Ground-state phase diagram of the Ising model on the square lattice

The infinite square lattice consists of the integer points (x, y), with metric R² = x² + y². Each site has a spin σ = ±1, and H = Σ J σᵢσⱼ − Σ h σᵢ, counting each pair once, with couplings labelled by symmetry class.

class | R² | example | pairs per site
1 | 1 | (0,0) to (1,0) | 2
2 | 2 | (0,0) to (1,1) | 2
5 | 8 | (0,0) to (2,2) | 2

Bound the ground-state energy per site, E₀, for all real J₁, J₂, J₅ and h.

With spatial averages M = ⟨σ⟩ and C = ⟨σᵢσⱼ⟩, the energy per site is E = −hM + 2J₁C₁ + 2J₂C₂ + 2J₅C₅. An inequality that holds in every state of a small cluster can be averaged over all the cluster's symmetry images. That makes it a linear constraint on these moments in any configuration, periodic or not. Below, a, b, c, … are the values on a cluster's sites, in order, and brackets give the classes of their pairs. A star marks the image under reversal of all spins.

On the pair a (0,0), b (2,2) [in class 5], L₁ = ⟨(1−a)(1−b)⟩ = 1 − 2M + C₅ ≥ 0.
On (0,0), (1,1) [in class 2], L₂ = ⟨(1−a)(1−b)⟩ = 1 − 2M + C₂ ≥ 0.
On (0,0), (1,0) [in class 1], L₃ = ⟨(1−a)(1−b)⟩ = 1 − 2M + C₁ ≥ 0.
On the right triangle a (0,0), b (1,0), c (0,1) [ab, ac in class 1; bc in 2], ⟨(b+c−a)²⟩ = 3 − 4C₁ + 2C₂ ≥ 1, as the sum is odd, so L₄ = 1 − 2C₁ + C₂ ≥ 0.
On (0,0), (1,1), (2,2) [ab, bc in 2; ac in 5], (a−b+c)² ≥ 1 gives L₅ = 1 − 2C₂ + C₅ ≥ 0.
On the sites of L₅, (a+b+c)² ≥ 1 gives L₆ = 1 + 2C₂ + C₅ ≥ 0.
On the square a (0,0), b (1,0), c (0,1), d (1,1) [ab, ac, bd, cd in 1; ad, bc in 2], ⟨(a+b+c+d−1)²⟩ = 5 − 8M + 8C₁ + 4C₂ ≥ 1, so L₇ = 1 − 2M + 2C₁ + C₂ ≥ 0.

These and their starred images, with the obvious 1 − C₅ ≥ 0, enclose a polytope with 16 vertices, listed here up to reversal. As E is linear, its least value at a vertex bounds E₀ from below.

vertex | k with Lₖ = 0 | M | C₁ | C₂ | C₅ | E
I | 1, 2, 3, 4, 5 | 1 | 1 | 1 | 1 | 2J₁ + 2J₂ + 2J₅ − h
II | 2, 2*, 4, 6, 7, 7* | 0 | 0 | −1 | 1 | 2J₅ − 2J₂
III | 3, 3*, 5, 7, 7* | 0 | −1 | 1 | 1 | 2J₂ + 2J₅ − 2J₁
IV | 1, 2, 4, 6 | 1/3 | 1/3 | −1/3 | −1/3 | (2J₁ − 2J₂ − 2J₅ − h)/3
V | 2, 3, 7 | 1/2 | 0 | 0 | 1 | (4J₅ − h)/2
VI | 1, 2, 3, 7 | 1/2 | 0 | 0 | 0 | −h/2
VII | 1, 1*, 4, 5, 6 | 0 | 1/2 | 0 | −1 | J₁ − 2J₅
VIII | 1, 1*, 5, 6, 7, 7* | 0 | −1/2 | 0 | −1 | −J₁ − 2J₅
IX | 1, 2, 6, 7 | 1/3 | 0 | −1/3 | −1/3 | (−2J₂ − 2J₅ − h)/3
X | 1, 3, 5, 7 | 1/3 | −1/3 | 1/3 | −1/3 | (2J₂ − 2J₁ − 2J₅ − h)/3

Periodic structures realize these:
I: σ = +1 everywhere.
II: σ = −1 only where y ≡ 0 mod 2 (2-site cell).
III: σ = −1 only where x + y ≡ 0 mod 2 (2-site √2×√2 cell).
IV: σ = −1 only where y ≡ 0 mod 3 (3-site cell).
V: σ = −1 only at (0,0), with periods (2,0), (0,2) (4-site 2×2 cell).
VI: σ = −1 only where 2x + y ≡ 0 mod 4 (4-site cell).
VII: σ = −1 only where y ≡ 0, 1 mod 4 (4-site cell).
VIII: σ = −1 only where 2x + y ≡ 0, 1 mod 4 (4-site cell).
IX: σ = −1 only where 3x + y ≡ 0, 1 mod 6 (6-site cell).
X: σ = −1 only where 3x + 2y ≡ 0, 1 mod 6 (6-site cell).

As all 16 are realized, the bound is always exact. A realized vertex is a ground state wherever no adjacent vertex (in brackets) is lower, for example:
VIII: J₁ + 4J₅ ≥ 2J₂ (II), 2J₂ + 4J₅ ≥ J₁ (III), J₁ ≥ 0 (VII), 3J₁ + 4J₅ ≥ 2J₂ + h (IX), 3J₁ + 4J₅ + h ≥ 2J₂ (IX*), J₁ + 2J₂ + 4J₅ ≥ h (X), J₁ + 2J₂ + 4J₅ + h ≥ 0 (X*).
IX: 8J₅ + h ≥ 4J₂ (II), J₁ ≥ 0 (IV), 4J₂ + 4J₅ ≥ h (VI), 2J₂ + h ≥ 3J₁ + 4J₅ (VIII).
X: 4J₁ + 2J₂ + 4J₅ ≥ h (I), 4J₂ + 8J₅ + h ≥ 4J₁ (III), 4J₁ + 4J₅ ≥ 4J₂ + h (VI), h ≥ J₁ + 2J₂ + 4J₅ (VIII).

The last table starts from the box in which each moment has its own range, and admits the Lₖ by cluster size. It counts the region's vertices and those that a structure realizes. The searches whose results were kept took under 0.01 s, with candidate clusters and inequalities already listed.

inequalities | vertices | realized | relative volume
none | 16 | 2 | 11.0
up to 2 sites | 9 | 3 | 2.75
up to 3 sites | 11 | 7 | 1.27
up to 4 sites | 16 | 16 | 1.00